Frustrating spins 1 and 7/2 on a sawtooth ring of 3 triangles

Sites 1, 3, 5 have spin s = 1; sites 2, 4, 6 have spin s = 7/2. H = Σ J Sᵢ·Sⱼ over 9 bonds:
J = 1 on 1–2, 1–6, 2–3, 3–4, 4–5, 5–6
J = x on 1–3, 1–5, 3–5
As x rises from 0, bound the first point x* at which the ground state's total spin changes.

Bounds are rounded outwards (lower ones down, upper ones up), and the intercepts and slopes of the states' lines are rounded up. Percentages come from the printed bounds.

Write H = A + xB. For x ≤ 0, Lieb–Mattis applies to the sublattices {1,3,5} and {2,4,6}, of spins 3×1 = 3 and 3×7/2 = 21/2, so S = 15/2. Let E be the lowest energy with S = 15/2, and F that of the other 13 sectors. Certified diagonalization (<0.1 s) gives, at x = 0:
S | multiplets | energy ≥ | slope ⟨B⟩ ≤
7/2 | 171 | −17.621 | 1.914
9/2 | 174 | −19.134 | 2.192
11/2 | 159 | −20.663 | 2.411
13/2 | 135 | −22.237 | 2.586
15/2 | 108 | −23.833 | 2.731
17/2 | 81 | −17.951 | 2.797
19/2 | 55 | −11.416 | 2.854
21/2 | 32 | −4.245 | 2.884
The 6 sectors left out have energy ≥ −16.188.

Split B into solvable pieces, with S(…) summing spins:
  0.5 S(1,3,5)² ≥ 0
Subtract the squares' s(s+1) terms, 1.5×2 = 3. So B ≥ −3. By Weyl, F ≥ −22.237 − 3x while E's state at x = 0 gives E ≤ −23.832 + 2.731x, so x* ≥ 1.595/5.731 ≥ 0.278.

E and F are concave, so they lie above their chords and below their states' lines ⟨A⟩ + x⟨B⟩. The spin holds while one of E's lines is under F's chords, and has changed once one of F's lines is under E's chords. A coarse scan first finds the spin changed at x = 5, so start there.
x = 5: E ≥ −21.165 with line −11.365 − 1.959x, and F ≥ −22.682 (S = 1/2) with line −11.445 − 2.247x.
  −23.832 + 2.731x minus F's chord is −1.595 at 0 and 12.505 at 5, so x* ≥ 5×1.595/14.1 ≥ 0.56.
  −11.445 − 2.247x minus E's chord is 12.388 at 0 and −1.515 at 5, so x* ≤ 5×12.388/13.903 ≤ 4.46.
x = 3: E ≥ −18.526 with line −17.797 − 0.242x, and F ≥ −18.397 (S = 1/2) with line −12.34 − 2.018x.
  −23.832 + 2.731x minus F's chord is −1.595 at 0 and 2.758 at 3, so x* ≥ 3×1.595/4.353 ≥ 1.09.
  −12.34 − 2.018x minus E's chord is 0.132 at 3 and −1.265 at 5, so x* ≤ 3 + 2×0.132/1.397 ≤ 3.19.
x = 2: E ≥ −19.167 with line −22.188 + 1.511x, and F ≥ −18.251 (S = 13/2) with line −19.989 + 0.87x.
  [0, 2] is safe: at worst, where two of E's lines meet at 1.644/1.22, −20.151 < −19.552.
  [2, 3] is safe: at worst, where two of E's lines meet at 4.391/1.753, −18.403 < −18.325.
  −17.797 − 0.242x minus F's chord is −0.126 at 3 and 3.675 at 5, so x* ≥ 3 + 2×0.126/3.801 ≥ 3.06.
x = 3.25: E ≥ −18.634 with line −16.639 − 0.613x, and F ≥ −18.906 (S = 1/2) with line −12.227 − 2.054x.
  −17.797 − 0.242x minus F's chord is −0.126 at 3 and 0.3225 at 3.25, so x* ≥ 3 + 0.25×0.126/0.4485 ≥ 3.070.
  −12.34 − 2.018x minus E's chord is 0.132 at 3 and −0.2645 at 3.25, so x* ≤ 3 + 0.25×0.132/0.3965 ≤ 3.084.
x = 3.08: E ≥ −18.5498 with line −17.418 − 0.3674x, and F ≥ −18.5583 (S = 1/2) with line −12.3044 − 2.0304x.
  −17.418 − 0.3674x minus F's chord is −0.1232 at 3 and 0.008708 at 3.08, so x* ≥ 3 + 0.08×0.1232/0.131908 ≥ 3.0747.
  −12.3044 − 2.0304x minus E's chord is 0.1304 at 3 and −0.008232 at 3.08, so x* ≤ 3 + 0.08×0.1304/0.138632 ≤ 3.0753.

So 3.0747 ≤ x* ≤ 3.0753. The width is 0.020% of the lower end, and Weyl's bound reached 9.0% of that end. Classical spins start to cant near 1.75. Further diagonalization finds a ground state with S = 1/2 at x = 3.09, 5 and 10.